Ground-state bootstrap of an anharmonic well in a magnetic field

A spinless particle of unit mass and charge moves in ℝ², with ħ = 1, in a uniform field B = 2 across the plane. H = ½(p − A)² + V, with A = ½B(−y, x) and
  V = (x² + y²) + 0.1(x² + y²)² + 2x²y² + 0.25(x² + y²)³ + 2(x³ − 3xy²) + 0.5x.
Bound the ground energy E₀ on both sides.

Bounds, including those on V and trial energies, are rounded outwards (lower ones down, upper ones up). Widths, growth factors and percentages come from the printed numbers.

Expanded,
  H = 0.5p_x² + 0.5p_y² − xp_y + yp_x + 0.25x⁶ + 0.75x⁴y² + 0.75x²y⁴ + 0.25y⁶ + 0.1x⁴ + 2.2x²y² + 0.1y⁴ + 2x³ − 6xy² + 1.5x² + 1.5y² + 0.5x.
Means are averaged over the symmetry y → −y with complex conjugation. The equations of motion are
  i[H, x] = p_x + y
  i[H, y] = p_y − x
  i[H, p_x] = p_y − 1.5x⁵ − 3x³y² − 1.5xy⁴ − 0.4x³ − 4.4xy² − 6x² + 6y² − 3x − 0.5
  i[H, p_y] = −p_x − 1.5x⁴y − 3x²y³ − 1.5y⁵ − 4.4x²y − 0.4y³ + 12xy − 3y
and stationarity gives
  O = y: ⟨p_y⟩ − ⟨x⟩ = 0
  O = p_x: ⟨p_y⟩ − 1.5⟨x⁵⟩ − 3⟨x³y²⟩ − 1.5⟨xy⁴⟩ − 0.4⟨x³⟩ − 4.4⟨xy²⟩ − 6⟨x²⟩ + 6⟨y²⟩ − 3⟨x⟩ − 0.5 = 0
  O = xy: ⟨xp_y⟩ + ⟨yp_x⟩ − ⟨x²⟩ + ⟨y²⟩ = 0
  O = xp_x: ⟨p_x²⟩ + ⟨xp_y⟩ + ⟨yp_x⟩ − 1.5⟨x⁶⟩ − 3⟨x⁴y²⟩ − 1.5⟨x²y⁴⟩ − 0.4⟨x⁴⟩ − 4.4⟨x²y²⟩ − 6⟨x³⟩ + 6⟨xy²⟩ − 3⟨x²⟩ − 0.5⟨x⟩ = 0
  O = yp_y: ⟨p_y²⟩ − ⟨xp_y⟩ − ⟨yp_x⟩ − 1.5⟨x⁴y²⟩ − 3⟨x²y⁴⟩ − 1.5⟨y⁶⟩ − 4.4⟨x²y²⟩ − 0.4⟨y⁴⟩ + 12⟨xy²⟩ − 3⟨y²⟩ = 0
No operator lowers the ground energy, so ⟨O†[H, O]⟩ ≥ 0:
  O = x − iy: −⟨xp_y⟩ + ⟨yp_x⟩ + ⟨x²⟩ + ⟨y²⟩ + 1 ≥ 0
  O = p_x + ip_y: −⟨p_x²⟩ − ⟨p_y²⟩ + 1.5⟨x⁵p_y⟩ − 1.5⟨x⁴yp_x⟩ + 3⟨x³y²p_y⟩ − 3⟨x²y³p_x⟩ + 1.5⟨xy⁴p_y⟩ − 1.5⟨y⁵p_x⟩ + 0.4⟨x³p_y⟩ − 4.4⟨x²yp_x⟩ + 4.4⟨xy²p_y⟩ − 0.4⟨y³p_x⟩ + 6⟨x²p_y⟩ + 12⟨xyp_x⟩ − 6⟨y²p_y⟩ + 3⟨xp_y⟩ − 3⟨yp_x⟩ + 0.5⟨p_y⟩ + 4.5⟨x⁴⟩ + 9⟨x²y²⟩ + 4.5⟨y⁴⟩ + 2.8⟨x²⟩ + 2.8⟨y²⟩ + 3 ≥ 0
  O = p_x − ip_y: ⟨p_x²⟩ + ⟨p_y²⟩ − 1.5⟨x⁵p_y⟩ + 1.5⟨x⁴yp_x⟩ − 3⟨x³y²p_y⟩ + 3⟨x²y³p_x⟩ − 1.5⟨xy⁴p_y⟩ + 1.5⟨y⁵p_x⟩ − 0.4⟨x³p_y⟩ + 4.4⟨x²yp_x⟩ − 4.4⟨xy²p_y⟩ + 0.4⟨y³p_x⟩ − 6⟨x²p_y⟩ − 12⟨xyp_x⟩ + 6⟨y²p_y⟩ − 3⟨xp_y⟩ + 3⟨yp_x⟩ − 0.5⟨p_y⟩ + 4.5⟨x⁴⟩ + 9⟨x²y²⟩ + 4.5⟨y⁴⟩ + 2.8⟨x²⟩ + 2.8⟨y²⟩ + 3 ≥ 0
  O = p_x − ix: −⟨p_x²⟩ + ⟨xp_y⟩ − ⟨yp_x⟩ − 1.5⟨x⁶⟩ − 3⟨x⁴y²⟩ − 1.5⟨x²y⁴⟩ + 3.35⟨x⁴⟩ + 0.1⟨x²y²⟩ + 0.75⟨y⁴⟩ − 6⟨x³⟩ + 6⟨xy²⟩ − 2.4⟨x²⟩ + 2.2⟨y²⟩ + 5.5⟨x⟩ + 2 ≥ 0
  O = p_y − iy: −⟨p_y²⟩ + ⟨xp_y⟩ − ⟨yp_x⟩ − 1.5⟨x⁴y²⟩ − 3⟨x²y⁴⟩ − 1.5⟨y⁶⟩ + 0.75⟨x⁴⟩ + 0.1⟨x²y²⟩ + 3.35⟨y⁴⟩ + 12⟨xy²⟩ + 2.2⟨x²⟩ − 2.4⟨y²⟩ − 6⟨x⟩ + 2 ≥ 0
Products of x and p are Weyl-ordered.

The lowest Landau level and V ≥ −1.965, which a sum of squares proves, give E₀ ≥ −0.965.

By themselves, squares O†O with O above weight 3 add nothing, since their leading terms can't cancel. They count in the rows that impose both ⟨O†O⟩ ≥ 0 and ⟨O†[H, O]⟩ ≥ 0. The weights are 1 for x and y and 3 for each momentum. The table has the least and greatest ⟨H⟩ that the constraints allow, for all O up to a weight, from exactly checked semidefinite duals. The width between them is relative to E₀ − min V ≈ 3.74.

constraints | free moments | lower | upper | width | seconds
squares only | 27 | 1.44 | none | — | 0.03
both, weight 3 | 27 | 1.44 | 2.73 | 0.34 | 0.06
both, weight 4 | 48 | 1.760 | 1.96 | 0.053 | 0.2
both, weight 5 | 76 | 1.7767 | 1.816 | 0.011 | 0.9
both, weight 6 | 106 | 1.779635 | 1.7809 | 3.4×10⁻⁴ | 3
both, weight 7 | 148 | 1.77966677 | 1.7796694 | 7.0×10⁻⁷ | 14

A trial state with 46 oscillator states a mode gives E₀ ≤ 1.77966700. With constraints left out at weight 5, each bound's distance from the opposite end of the best interval, [1.77966677, 1.77966700], grows by the factor in brackets:

restriction | lower | upper
momenta appear in no product | 1.749 (×10) | 2.50 (×20)
no O above weight 3 mixes variables | 1.731 (×16) | 2.39 (×17)
⟨O†[H, O]⟩ ≥ 0 only to weight 4, stationarity kept | 1.7731 (×2.2) | 1.89 (×3.0)
⟨O†O⟩ only to weight 4 | 1.7707 (×3.0) | 1.93 (×4.1)

With ⟨H⟩ at most the trial state's energy, the constraints bound other means, beside uncertified values.

mean of | certified at weight 5 | an optimum with squares only
L = xp_y − yp_x | [0.215, 0.252] | 0.58
x² + y² | [0.647, 0.680] | 1.01
x | [−0.362, −0.322] | −0.30
x² − y² | [0.251, 0.297] | 0.34
(x² + y²)² | [0.823, 0.888] | 1.52

The trial states (x + iy)ᵐ exp(−(x² + y²)/4v) have energies
  m = 0: 0.25/v + 3v + 2.8v² + 12v³ ≤ 2.056 at v = 0.21
  m = 1: 0.5/v − 1 + 6v + 8.4v² + 48v³ ≤ 3.405 at v = 0.19
At B = 0, weight 5 and a trial state put the ground energy in [1.5506, 1.5551], so the diamagnetic shift is in [0.22456, 0.22907]. Keeping the zero-field state adds B²⟨x² + y²⟩/8 ≈ 0.336, which is 47% above the shift's upper bound. In other fields, at weight 5:

B | E₀ | ⟨xp_y − yp_x⟩
1 | [1.609, 1.651] | [0.094, 0.129]
3 | [2.032, 2.076] | [0.37, 0.50]
4 | [2.351, 2.406] | [0.63, 0.83]